A one-dimensional cluster A₂B₂C with contact forces

The real line holds two bosons A of mass 9, two bosons B of mass 1 and one particle C of mass 3. H = Σpᵢ²/2mᵢ + Σgᵢⱼδ(xᵢ − xⱼ) over ten pairs (ħ = 1), where g(AA) = 0, g(AB) = −3, g(AC) = −1, g(BB) = 2 and g(BC) = −1. Is A₂B₂C stable, and where is the bottom E of its spectrum?

Decimal bounds, including those on the margin of stability, are rounded outwards (lower ones down, upper ones up). Percentages come from the printed bounds.

A pair of reduced mass μ has the cusp exp(−κ|x|), with κ = −μg: κ(AA) = 0 × 9/2 = 0, κ(AB) = 3 × 9/10 = 27/10, κ(AC) = 1 × 9/4 = 9/4, κ(BB) = −2 × 1/2 = −1 and κ(BC) = 1 × 3/4 = 3/4. So AB is bound at −½ × 27/10 × 3 = −81/20, AC is bound at −½ × 9/4 × 1 = −9/8 and BC is bound at −½ × 3/4 × 1 = −3/8.

Hall–Post: the internal kinetic energy is the sum of the pairs' relative ones with weights (mᵢ + mⱼ)/23, and each weight divides that pair's energy. Dropping the BB repulsion leaves E ≥ −4 × (81/20)/(10/23) − 2 × (9/8)/(12/23) − 2 × (3/8)/(4/23) = −9177/200 = −45.8850.

Barta: E is at least the least Hψ/ψ of any positive ψ. The product ψ of the ten cusps cancels every δ, and decays in each gap at the rate a = Σκ of the pairs spanning it. With vᵢ = −∂ᵢ ln ψ/mᵢ, the 16 orderings up to reflection have
ordering | a | v | Hψ/ψ = −Σ½mv² | probability, rounded to sum to 1
AABBC | 153/20, 153/10, 193/20, 6 | −17/20, −17/20, 113/20, 73/20, 2 | −281/8 | 0.0295
AABCB | 153/20, 153/10, 193/20, 103/20 | −17/20, −17/20, 113/20, 3/2, 103/20 | −391/10 | 0.0344
AACBB | 153/20, 153/10, 123/10, 103/20 | −17/20, −17/20, 1, 143/20, 103/20 | −1873/40 | 0.0270
ABABC | 153/20, 37/5, 193/20, 6 | −17/20, 1/4, −1/4, 73/20, 2 | −649/40 | 0.0610
ABACB | 153/20, 37/5, 193/20, 103/20 | −17/20, 1/4, −1/4, 3/2, 103/20 | −101/5 | 0.0711
ABBAC | 153/20, 37/5, 183/20, 6 | −17/20, 1/4, −7/4, 7/20, 2 | −2273/200 | 0.0643
ABBCA | 153/20, 37/5, 183/20, 153/20 | −17/20, 1/4, −7/4, 1/2, 17/20 | −211/25 | 0.0505
ABCAB | 153/20, 37/5, 37/5, 103/20 | −17/20, 1/4, 0, 1/4, 103/20 | −673/40 | 0.0927
ABCBA | 153/20, 37/5, 37/5, 153/20 | −17/20, 1/4, 0, −1/4, 17/20 | −1313/200 | 0.0312
ACABB | 153/20, 183/20, 123/10, 103/20 | −17/20, −1/2, −7/20, 143/20, 103/20 | −43 | 0.0451
ACBAB | 153/20, 183/20, 37/5, 103/20 | −17/20, −1/2, 7/4, 1/4, 103/20 | −187/10 | 0.0750
BAABC | 103/20, 37/5, 193/20, 6 | −103/20, −1/4, −1/4, 73/20, 2 | −5297/200 | 0.0906
BAACB | 103/20, 37/5, 193/20, 103/20 | −103/20, −1/4, −1/4, 3/2, 103/20 | −1523/50 | 0.1056
BABAC | 103/20, 37/5, 183/20, 6 | −103/20, −1/4, −7/4, 7/20, 2 | −173/8 | 0.0956
BACAB | 103/20, 37/5, 37/5, 103/20 | −103/20, −1/4, 0, 1/4, 103/20 | −5417/200 | 0.0689
BBAAC | 103/20, 123/10, 183/20, 6 | −103/20, −143/20, 7/20, 7/20, 2 | −1837/40 | 0.0575
The least value, in AACBB, proves E ≥ −1873/40 = −46.8250. The probabilities go as 1/Πa, halved for ABCBA and BACAB with no separate mirror image, and averaging with their unrounded values gives E ≤ −24.5243.

The v need not be a gradient. Squaring ∂ᵢ + mᵢvᵢ proves E ≥ −max Σ½mv² whenever the separation speeds of two neighbours, before and after their exchange, add up to at least −2g: 0 for AA, 6 for AB, 2 for AC, −4 for BB and 2 for BC. The optimum rounds to this, with v reversed and negated in mirror images.
ordering | v | Σ½mv²
AABBC | −0.78, −0.78, 4.78, 2.78, 2.16 | 27.7624
AABCB | −0.75, −0.75, 4.46, 1.6, 4.22 | 27.7525
AACBB | −0.66, −0.66, 0.82, 5.68, 3.68 | 27.8314
ABABC | −1.57, −0.1, 0.34, 3.66, 2.53 | 27.9164
ABACB | −1.49, −0.41, 0.38, 1.81, 4.94 | 27.84025
ABBAC | −1.7, 0.38, −1.62, 1.06, 2.35 | 27.72935
ABBCA | −1.77, 0.54, −1.46, 0.87, 1.58 | 27.6788
ABCAB | −1.61, −0.05, 0.38, 0.95, 4.86 | 27.75335
ABCBA | −1.76, 0.33, 0, −0.33, 1.76 | 27.9873
ACABB | −0.99, −0.43, 0.09, 5.7, 3.7 | 27.81425
ACBAB | −1.45, −0.85, 0.72, 1.11, 4.8 | 27.86865
BAABC | −4.85, −0.32, −0.32, 3.9, 2.24 | 27.81425
BAACB | −5.12, −0.2, −0.2, 1.24, 4.9 | 27.7786
BABAC | −4.89, −0.97, −0.91, 0.87, 2.27 | 27.73955
BACAB | −5, −0.56, 0, 0.56, 5 | 27.8224
BBAAC | −3.7, −5.7, 0.24, 0.24, 1.68 | 27.842
In BAACB, for instance, BA has 4.92 + 1.08 = 6 with ABACB, AA has 2 × 0 = 0, AC has 1.44 + 0.56 = 2 with BACAB and CB has 3.66 − 1.66 = 2 with BAABC. Hence E ≥ −27.9873.

For an upper bound, let the rate in a gap depend freely on the two groups that it separates: a = 10.5 for A–AB₂C, 4.8 for B–A₂BC, 6.3 for C–A₂B₂, 14.6 for A₂–B₂C, 10.3 for AB–ABC, 11.6 for AC–AB₂, 10.8 for B₂–A₂C and 9.9 for BC–A₂B.
ordering | probability | v | Σ½mv² | contacts Σga
AABBC | 0.0353 | −7/6, −41/90, 4.7, 3.6, 2.1 | 31.20 | −43.8 + 19.8 − 6.3 = −30.3
AABCB | 0.0463 | −7/6, −41/90, 4.7, 1.7, 4.8 | 33.96 | −43.8 − 9.9 − 4.8 = −58.5
AACBB | 0.0425 | −7/6, −41/90, 19/15, 6, 4.8 | 38.99 | −14.6 − 10.8 + 9.6 = −15.8
ABABC | 0.0500 | −7/6, 0.2, 2/45, 3.6, 2.1 | 19.25 | −31.5 − 30.9 − 29.7 − 6.3 = −98.4
ABACB | 0.0657 | −7/6, 0.2, 2/45, 1.7, 4.8 | 22.01 | −31.5 − 30.9 − 9.9 − 4.8 = −77.1
ABBAC | 0.0427 | −7/6, 0.2, −1.3, 53/90, 2.1 | 15.17 | −31.5 + 20.6 − 34.8 − 6.3 = −52
ABBCA | 0.0256 | −7/6, 0.2, −1.3, 11/30, 7/6 | 13.32 | −31.5 + 20.6 − 11.6 − 10.5 = −33
ABCAB | 0.0631 | −7/6, 0.2, 0, 11/18, 4.8 | 19.35 | −31.5 − 10.3 − 10.3 − 14.4 = −66.5
ABCBA | 0.0144 | −7/6, 0.2, 0, −0.2, 7/6 | 12.29 | −31.5 − 10.3 − 10.3 − 31.5 = −83.6
ACABB | 0.0535 | −7/6, −11/30, 4/45, 6, 4.8 | 35.88 | −10.5 − 11.6 − 32.4 + 9.6 = −44.9
ACBAB | 0.0561 | −7/6, −11/30, 1.3, 11/18, 4.8 | 20.37 | −10.5 − 11.6 − 30.9 − 14.4 = −67.4
BAABC | 0.1095 | −4.8, −11/18, 2/45, 3.6, 2.1 | 26.30 | −14.4 − 29.7 − 6.3 = −50.4
BAACB | 0.1437 | −4.8, −11/18, 2/45, 1.7, 4.8 | 29.06 | −14.4 − 9.9 − 4.8 = −29.1
BABAC | 0.0934 | −4.8, −11/18, −1.3, 53/90, 2.1 | 22.22 | −14.4 − 30.9 − 34.8 − 6.3 = −86.4
BACAB | 0.0691 | −4.8, −11/18, 0, 11/18, 4.8 | 26.40 | −14.4 − 10.3 − 10.3 − 14.4 = −49.4
BBAAC | 0.0891 | −4.8, −6, −4/45, 53/90, 2.1 | 37.73 | 9.6 − 32.4 − 6.3 = −29.1
The unrounded entries give E ≤ −26.3602, and sums of 3, 8 and 24 such functions, with identical particles told apart and then symmetrized, give −26.6181, −26.7379 and −26.8143 (3.5 s).

Against E ≤ −26.8143, relative gaps are 71% for Hall–Post, 75% for Barta and 3.7% for the unrounded v, whose bound is −27.8039 (50 ms). Dropping the BB repulsion lowers that to −32.201. Uncertified, the optimum's multipliers (and the trial state) give probability 0.155 (0.141) to BAACB, 0.114 (0.109) to BAABC and 0.120 (0.097) to BBAAC, the trial state's three likeliest orderings, while ⟨δ⟩ is 3.85 (4.63) for AA, 3.82 (3.66) for AB, 4.01 (4.10) for AC, 1.87 (1.91) for BB and 2.75 (2.66) for BC.

The same bound on the fragments gives thresholds of at least −19.4980 for C + A₂B₂, at least −16.9736 for B + A₂BC, at least −11.6573 for BC + A₂B, at least −10.8430 for AB + ABC, at least −10.1676 for A + AB₂C, at least −7.3003 for AC + AB₂, at least −2.7085 for B₂ + A₂C and at least −0.5770 for A₂ + B₂C. So A₂B₂C is stable, by at least 7.3163, or about 27% of |E|.